Where are the electrons of Xe³²⁺?

Xe³²⁺ (titanium-like xenon) has 22 electrons and a fixed nucleus, with H = Σᵢ(−½∇ᵢ² − 54/rᵢ) + W (continuum, nonrelativistic, atomic units), where W sums 1/rᵢⱼ over 231 pairs. Let n count the electrons within R of the nucleus. Bound ⟨n⟩ in an exact ground state, of energy E, for R = 0.038, 0.15 and 0.43 bohr.

Bounds are rounded outwards (lower ones down, upper ones up). The gap and percentages come from the printed numbers.

The Hartree–Fock determinant [Ar] 3d⁴ ⁵D gives E ≤ −6530. So for any number t, a lower bound L on H + tn gives, in the ground state, t⟨n⟩ ≥ L − E ≥ L + 6530. Smearing the 22 electrons to Gaussians of width s lowers their repulsion, and their difference from a screening charge (charges q shaped like exp(−r²/a²)) has a positive Coulomb energy. Dropping that square gives Onsager's inequality W ≥ Σᵢu(rᵢ) − D, with u(r) = maxₛ[Σq erf(r/√(a² + s²))/r − 1/(√(2π)s)] and D = ΣΣqq′/√(π(a² + a′²)). That leaves independent electrons, whose lowest levels we add up. At t = 0, (q, a) = (1.9, 0.029), (6.9, 0.086), (13.1, 0.25) gives D ≤ 1204.75 (the unrounded sum of self-energies near 49.7, 221, 274 and cross terms near 163, 112, 386). At a few radii, with one term for each Gaussian and the smeared electron's self-energy last, adding the terms as rounded:

r | best s | u(r) | screened charge 54 − ru
0.02 | 0.020 | 55 + 87 + 59 − 20 = 181 | 50.4
0.05 | 0.029 | 34.8 + 77.8 + 58.0 − 13.8 = 156.8 | 46.2
0.1 | 0.046 | 18.8 + 58.9 + 55.3 − 8.7 = 124.3 | 41.6
0.2 | 0.081 | 9.5 + 33.9 + 47.0 − 4.9 = 85.5 | 36.9
0.5 | 0.21 | 3.80 + 13.77 + 25.41 − 1.90 = 41.08 | 33.5

Lower bounds on the filled levels of −½∇² − 54/r + u are 1s² −1284.14, 2s² −244.27, 2p⁶ −234.81, 3s² −86.90, 3p⁶ −83.01, 3d⁴ −76.13, so E ≥ −5442.06 − 1204.75 ≥ −6647. That gap, 117 or 1.8% of the upper bound's size, gets divided by t, so t can't be small, while a large t distorts the atom.

The term tn is a barrier of radius R for t > 0, which bounds the count from below, and a well for t < 0, which bounds it from above. The screening is refitted each time. The table has the best t tried from a round series, and, if that gives information, a smaller and a larger one.

R | t | L | count
0.038 | 200 | −6261 | ≥ 1.3
0.038 | 500 | −5731 | ≥ 1.5
0.038 | 1000 | −5001 | ≥ 1.5
0.038 | −200 | −7062 | ≤ 2.7
0.038 | −500 | −7743 | ≤ 2.5
0.038 | −1000 | −9099 | ≤ 2.6
0.15 | 70 | −5976 | ≥ 7.9
0.15 | 150 | −5295 | ≥ 8.2
0.15 | 300 | −4561 | ≥ 6.5
0.15 | −30 | −6954 | ≤ 14.2
0.15 | −70 | −7388 | ≤ 12.3
0.15 | −150 | −8456 | ≤ 12.9
0.43 | 20 | −6233 | ≥ 14.8
0.43 | 50 | −5677 | ≥ 17.0
0.43 | 100 | −5054 | ≥ 14.7
0.43 | −700 | −21971 | ≤ 22.1 (no information)

For the barrier of height 500 and radius 0.038, (q, a) = (1.7, 0.031), (7.2, 0.093), (13, 0.26) gives D ≤ 1137.50 and, per electron, the lower bounds 1s² −936.21, 2p⁶ −221.47, 2s² −220.20, 3s² −81.84, 3p⁶ −79.76, 3d⁴ −77.20, so H + tn ≥ −4592.68 − 1137.50 ≥ −5731. Hence ⟨n⟩ ≥ (−5731 + 6530)/500 ≥ 1.5.

For the well of depth 500 and radius 0.038, (q, a) = (2.2, 0.027), (6.6, 0.078), (13.1, 0.24) gives D ≤ 1299.31 and, per electron, the lower bounds 1s² −1671.80, 2p⁶ −261.01, 2s² −259.92, 3s² −90.07, 3p⁶ −88.94, 3d⁴ −74.93, so H + tn ≥ −6443.00 − 1299.31 ≥ −7743. Hence ⟨n⟩ ≤ (−7743 + 6530)/(−500) ≤ 2.5.

Taking the best rows, and that the count lies between 0 and 22:

R | subshells with ⟨r⟩ < R | determinant's count | certified count | enclosed charge 54 − ⟨n⟩
0.038 | 1s | 2.0 | 1.5 to 2.5 | 51.5 to 52.5
0.15 | 1s 2s 2p | 9.9 | 8.2 to 12.3 | 41.7 to 45.8
0.43 | 1s 2s 2p 3s 3p 3d | 21.0 | 17.0 to 22.0 | 32.0 to 37.0

The intervals span 50%, 41% and 24% of the determinant's counts. On average at most 5.0 electrons lie beyond 0.43 bohr.